Bounds on ground-state correlations in the Hubbard model on the distorted diamond chain at n = 2/3

Spin-½ electrons move on an infinite one-dimensional lattice with sites A, B and C in each cell. Each cell's bonds, with the far end's cell offset in brackets, are of two types:
  α (strong sides): A–B, C–A(1), with t = 1
  β (weak sides): A–C, B–A(1), with t = 0.7
Coordination numbers are 4 for A, and 2 for B and C.

  H = −Σ_bonds t T_ij + Σ_sites U d_i,

with T_ij = Σ_σ (c†_iσ c_jσ + h.c.), n_i = n_i↑ + n_i↓ and d_i = n_i↑ n_i↓. Here U = 3. There are n = 2/3 electrons per site, or 2 per cell, and e is the ground-state energy per site. What can be proved about ⟨d(A0)⟩ and ⟨n(A0)⟩ and about other local means, in any ground state averaged over the translations and point symmetries of H? Sites are named by position, so B1 is site B of cell 1.

Bounds and proved ranges are rounded outwards (lower ends down, upper ends up). Percentages and ratios come from the printed numbers.

Averaging also over spin rotations changes none of the means bounded here. The state's expectation values (moments) have the given density, and obey four more kinds of constraint. Minimizing and maximizing a mean over all symmetric moments that do so is a semidefinite program, whose dual certifies the range.

Positivity: ⟨O†O⟩ ≥ 0 for every O on one bond, and for all linear combinations of the following. Operators are taken from windows: those of radius 0 to 5, counted in bonds, around the site B0 hold 1, 3, 8, 10, 14 and 16 sites. The largest supplies c_i; b_i. That of radius 1 supplies S_i; {n_i, n_i²}; c_i c_i; c†_i c_j; c_i c_j; ñ_i c_j; S_i c_j; c†_i c_j c_j; S_i S_j; c†_i c_j c_k; S_i c_l. Here a pair i, j is a bond; a triple i, j, k is any three connected sites; l is two bonds from i; ñ_i = n_i − 1; b_iσ = (2n_i,−σ − 1)c_iσ; S is the spin. Adjoints and all spin components are included. Positivity is also imposed for all O on the sites C0 A1 B1, A0 B0 C0, A0 B0 A1, B0 A1 B1 and B0 A1 C1. These involve 846 moments and give e ≥ −0.8365.

Energy: a ground state lies below every trial state. Uncorrelated sites, filled at random so as to minimize just the on-site terms, have energy 0. A Hartree–Fock state (local spins up to 0.24, hardly any net spin) gives e ≤ −0.7360. Matrix-product states of bond dimension 16, 40 and 100 give e ≤ −0.8035, −0.8120 and −0.8127. So the moments' energy is held below −0.8127.

Stationarity: ⟨[H, O]⟩ = 0 for every number-conserving O. A search among O of low degree gave 50 independent equations with no new moments, raising the bound to −0.8343. Of six simple examples, the three most violated without stationarity follow. We write P_ij = c†_i↑ c†_i↓ c_j↓ c_j↑ + h.c., X_ij = Σ_σ (c†_iσ c_jσ + h.c.) n_i,−σ, Y_ij = Σ_σ (c†_iσ c_jσ + h.c.)(n_i,−σ − n_j,−σ)², S_ij = ½ c†_i σ c_j + h.c. (σ being the Pauli matrices) and R_kij = c†_k↑ c†_k↓ (c_i↓ c_j↑ + c_j↓ c_i↑) + h.c.
O = Σ_σ n_i,−σ c†_iσ c_jσ − h.c., with i = A1, j = B1, gives after merging equivalent terms
  4⟨d(A1)⟩ − ⟨n(A1) n(B1)⟩ + 4⟨S(A1)·S(B1)⟩ + 2⟨P(A1,B1)⟩ + 1.5⟨X(A1,B1)⟩ − 1.5⟨X(B1,A1)⟩ + 1.5⟨Y(A1,B1)⟩ + 0.7⟨X(A1,A2)⟩ − 0.35⟨n(A1) T(B1,C1)⟩ + 1.4⟨S(A1)·S(B1,C1)⟩ + 0.7⟨R(A1,B1,C1)⟩ − 0.35⟨n(A1) T(B0,B1)⟩ + 1.4⟨S(A1)·S(B0,B1)⟩ + 0.7⟨R(A1,B0,B1)⟩ − 0.5⟨n(A1) T(C0,B1)⟩ + 2⟨S(A1)·S(C0,B1)⟩ + ⟨R(A1,C0,B1)⟩ = 0.
Without stationarity, the moments found at the lowest and highest ⟨d(A0)⟩ make it −0.77 and 0.82.
O = Σ_σ c†_iσ c_jσ − h.c., with i = B1, j = A1, gives after merging equivalent terms
  −2⟨n(A1)⟩ + 2⟨n(B1)⟩ − 3⟨X(A1,B1)⟩ + 3⟨X(B1,A1)⟩ + 0.7⟨T(B1,C1)⟩ − 0.7⟨T(A1,A2)⟩ + 0.7⟨T(B0,B1)⟩ + ⟨T(C0,B1)⟩ = 0.
From the best trial state's unrounded means these terms are about −1.55, 1.22, −1.19, 0.67, 0.48, −0.11, −0.05 and 0.53, which cancel to two decimals. Without stationarity, the moments found at the lowest and highest ⟨d(A0)⟩ make it 0.80 and −0.81.
O = Σ_σ c†_iσ c_jσ − h.c., with i = C1, j = A1, gives after merging equivalent terms
  −1.4⟨n(A1)⟩ + 1.4⟨n(B1)⟩ − 3⟨X(A1,C1)⟩ + 3⟨X(C1,A1)⟩ + ⟨T(B1,C1)⟩ − ⟨T(A1,A2)⟩ + 0.7⟨T(B0,C1)⟩ + ⟨T(C0,C1)⟩ = 0.
From the best trial state's unrounded means these terms are about −1.086, 0.857, −0.526, 0.314, 0.681, −0.156, −0.019 and −0.065, which cancel to three decimals. Without stationarity, the moments found at the lowest and highest ⟨d(A0)⟩ make it 0.50 and −0.34.

Stability: the state is a ground state of H − μN for some chemical potential μ, so ⟨O†[H − μN, O]⟩ ≥ 0. This is imposed for linear combinations of one-site operators from the window of radius 1. Since μ is unknown, they have to conserve N. For Hermitian O it is the sum rule ⟨[O, [H, O]]⟩ ≥ 0:
  O = d(A0) gives 2⟨X(A0,B0)⟩ + 1.4⟨X(A0,C0)⟩ ≥ 0;
  O = n(A0) gives 2⟨T(A0,B0)⟩ + 1.4⟨T(A0,C0)⟩ ≥ 0.

The table has the proved ranges as constraints are added, and then as some are weakened again.
constraints | ⟨d(A0)⟩ | ⟨n(A0)⟩ | seconds
single bonds and energy | 0.000 to 0.593 | 0.181 to 1.506 | <0.1
positivity and energy | 0.029 to 0.162 | 0.585 to 0.930 | 3
+ stationarity | 0.057 to 0.121 | 0.684 to 0.851 | 3
+ stability | 0.057 to 0.121 | 0.684 to 0.851 | 3
all four, with the mean-field ceiling −0.7360 | 0.020 to 0.179 | 0.566 to 0.946 | 3
no energy ceiling | 0.000 to 0.591 | 0.011 to 1.358 | 2
no energy ceiling and no stability | 0.000 to 0.668 | 0.007 to 1.519 | 2
For ⟨d(A0)⟩, stationarity narrows the range by 52%. With no ceiling it is 9.2 times as wide, and there stability cuts 12% of the range. For ⟨n(A0)⟩, stationarity narrows the range by 52%. With no ceiling it is 8.1 times as wide, and there stability cuts 11% of the range.

With all constraints, the proved ranges are these, beside uncertified values.
mean | bonds apart | proved range | best trial state | mean field
⟨n(A0)⟩ | 0 | 0.684 to 0.851 | 0.776 | 0.712
⟨n(B0)⟩ | 0 | 0.574 to 0.658 | 0.612 | 0.644
⟨d(A0)⟩ | 0 | 0.057 to 0.121 | 0.094 | 0.127
⟨d(B0)⟩ | 0 | 0.017 to 0.041 | 0.028 | 0.045
⟨T(B0,A1)⟩ | 1 | 0.360 to 0.802 | 0.525 | 0.569
⟨T(A0,B0)⟩ | 1 | 0.850 to 1.190 | 1.078 | 1.030
⟨T(A0,A1)⟩ | 2 | −0.063 to 0.375 | 0.156 | 0.266
⟨S(A0)·S(B0)⟩ | 1 | −0.234 to −0.060 | −0.170 | −0.093
⟨S(B0)·S(A1)⟩ | 1 | −0.173 to 0.041 | −0.029 | −0.030
⟨S(A0)·S(A1)⟩ | 2 | −0.098 to 0.081 | 0.001 | −0.007
⟨n(A0) n(B0)⟩ | 1 | 0.279 to 0.439 | 0.355 | 0.301
⟨n(B0) n(A1)⟩ | 1 | 0.333 to 0.539 | 0.439 | 0.415
⟨n(A0) n(A1)⟩ | 2 | 0.322 to 0.837 | 0.597 | 0.498
⟨P(B0,A1)⟩ | 1 | −0.019 to 0.064 | 0.019 | 0.038
⟨P(A0,B0)⟩ | 1 | 0.035 to 0.100 | 0.077 | 0.108

The sign of the spin correlation is antiferromagnetic for ⟨S(A0)·S(B0)⟩, and left open for ⟨S(B0)·S(A1)⟩ and ⟨S(A0)·S(A1)⟩. The ranges prove, for instance, ⟨n(A0)⟩ > ⟨n(B0)⟩, ⟨d(A0)⟩ > ⟨d(B0)⟩ and ⟨T(A0,B0)⟩ > ⟨T(B0,A1)⟩. They exclude the mean-field value of ⟨d(A0)⟩, ⟨d(B0)⟩ and ⟨P(A0,B0)⟩. The energy itself is known to 2.7% of the 0.8127 gained over the uncorrelated sites: −0.8343 ≤ e ≤ −0.8127.